Rabi-coupled bosons on the chain at filling 1/2

Each site of the infinite chain holds any number of bosons a and b, with n = n_a + n_b. A site has 2 neighbours.
H = −Σ_⟨ij⟩ K_ij + Σ u_i, with K_ij = a_i†a_j + b_i†b_j + h.c. and u = 6n_a(n_a − 1) + 6n_b(n_b − 1) + 24n_a n_b − (3/2)(a†b + b†a).
Bound e, the lowest energy per site at mean density ⟨n⟩ = 1/2.

Bounds and percentage ranges are rounded outwards (lower ends down, upper ends up). Gaps and other percentages come from the printed numbers.

Anderson's bound writes H as a sum of overlapping cluster Hamiltonians h, each at least its lowest level. A chemical potential handles the density: replacing u by v = u + 0.5n shifts e by 0.25. Each h conserves N = Σ n, so small N can be diagonalized (levels at or near the minimum are rounded down, to certified floors). For the tail of large N, h is bounded by a sum of one-site floors, since ±K_ij ≤ n_i + n_j, and minimizing over the composition, with a†b + b†a ≤ n, gives u ≥ 6n² − (15/2)n.
A bond has h = −K₁₂ + ½(v₁ + v₂). On |b, b⟩, |a, b⟩, |a, a⟩, |b², 0⟩, |ab, 0⟩, |a², 0⟩ (symmetrized) it is [1/2, −¾√2, 0, −2, 0, 0; −¾√2, 1/2, −¾√2, 0, −2, 0; 0, −¾√2, 1/2, 0, 0, −2; −2, 0, 0, 13/2, −¾√2, 0; 0, −2, 0, −¾√2, 25/2, −¾√2; 0, 0, −2, 0, −¾√2, 13/2]. For N = 0…2 the lowest levels are 0, −1.5001, −1.462. For whole n the floor is 3n² − 4.5n ≥ 5n − 7 on each end, so h ≥ 5N − 14, which is at least 1 from N = 3 on. So e ≥ −0.25 − 1.5001 ≥ −1.751.

For the star of bonds around a site, let h be 0.52u + 0.99n at the centre, plus the mean of 0.48u + 0.93n − K over its 2 neighbours. For N = 0…3 the lowest levels are 0, −0.5516, −0.5515, 0.057. For whole n the floor is 3.12n² − 3.91n ≥ 2n − 2.79 on the centre and 1.44n² − 1.835n ≥ 2n − 2.395 on each of 2 tips, so h ≥ 2N − 7.58, which is at least 0.42 from N = 4 on. The stars add up to H with u replaced by u + 1.92n, so e ≥ −0.96 − 0.5516 ≥ −1.512.

Trial states bound e from above. The best Gutzwiller product of one-site states that was found has probabilities P(0), P(1), … ≈ 0.504, 0.492, 0.004, <0.001, … with |⟨a⟩| = 0.40 and |⟨b⟩| = 0.40. From its unrounded amplitudes, on-site energy −0.6866 and hopping −0.6262 give e ≤ −1.312. Products of clusters of 2 sites, holding 1/2 of the bonds, give −1.364. Matrix-product states of bond dimension 2, 4, 8 and 12 give −1.428, −1.439, −1.441 and −1.441.

In the table, a cluster's bonds first have equal weights within a class, each with its share of its ends. Then each u, n and bond gets its own weight. The chemical potential is optimized for every entry. Sectors up to the listed N are certified one by one, on symmetric states, which hold the lowest level by Perron–Frobenius. Gaps from the reweighted bounds to −1.441 are relative to T = 0.741, the size of the hopping energy in the matrix-product state.
clusters | sites | N ≤ | states in the largest sector | e ≥ (equal) | e ≥ (reweighted) | gap | seconds
bonds | 2 | 18 | 670 | −1.751 | −1.751 | 42% | 0.4
stars | 3 | 5 | 136 | −1.512 | −1.512 | 9.6% | 0.1
4 consecutive sites | 4 | 6 | 868 | −1.536 | −1.510 | 9.3% | 0.4
5 consecutive sites | 5 | 8 | 12246 | −1.485 | −1.473 | 4.3% | 3
6 consecutive sites | 6 | 9 | 83980 | −1.496 | −1.472 | 4.2% | 34

Once averaged over the lattice's symmetries, a state has the same ⟨n⟩, ⟨u⟩ and ⟨K⟩ throughout each class, and reweighting exploits that. The optimum of the equally weighted 6 consecutive sites has these uncertified averages:
part | averages | its best share of the class's u or K
α: 2 sites of degree 1 | ⟨n⟩ = 0.50, ⟨u⟩ = −0.726 | 0.07
β: 2 sites of degree 2 | ⟨n⟩ = 0.50, ⟨u⟩ = −0.710 | 0.33
γ: 2 sites of degree 2 | ⟨n⟩ = 0.50, ⟨u⟩ = −0.698 | 0.60
2 bonds α–β | ⟨K⟩ = 0.91 | 0.17
2 bonds β–γ | ⟨K⟩ = 0.65 | 0.50
1 bond γ–γ | ⟨K⟩ = 0.82 | 0.33
After reweighting, ⟨u⟩ = −0.702 on sites and ⟨K⟩ = 0.77 on bonds. Leaving the weights of n, of u or of the bonds unoptimized gives −1.479, −1.478 or −1.495. With all weights free, also making equivalent sites agree on every P(n) up to n = 4 adds nothing visible. At the reweighted optimum (−1.472) the 6-site cluster has N = 3, and P(n) ≈ 0.503, 0.494, 0.003, <0.001, … on a site of degree 2, against 0.503, 0.494, 0.003, <0.001, … in the matrix-product state. Thus −1.472 ≤ e ≤ −1.441, and the Gutzwiller bound is too high by 17% to 22% of T.

With the hopping scaled by s, using reweighted 5 consecutive sites:
s | e ≥ | Gutzwiller e ≤
1/4 | −0.921 | −0.878
1/2 | −1.098 | −1.015
3/4 | −1.283 | −1.160
5/4 | −1.668 | −1.473
3/2 | −1.868 | −1.640
2 | −2.281 | −1.997
As e is concave in s, the true hopping energy at s = 1 is at least (−2.281 + 1.441)/1 = −0.84 and at most (−1.441 + 0.921)/0.75 < −0.693.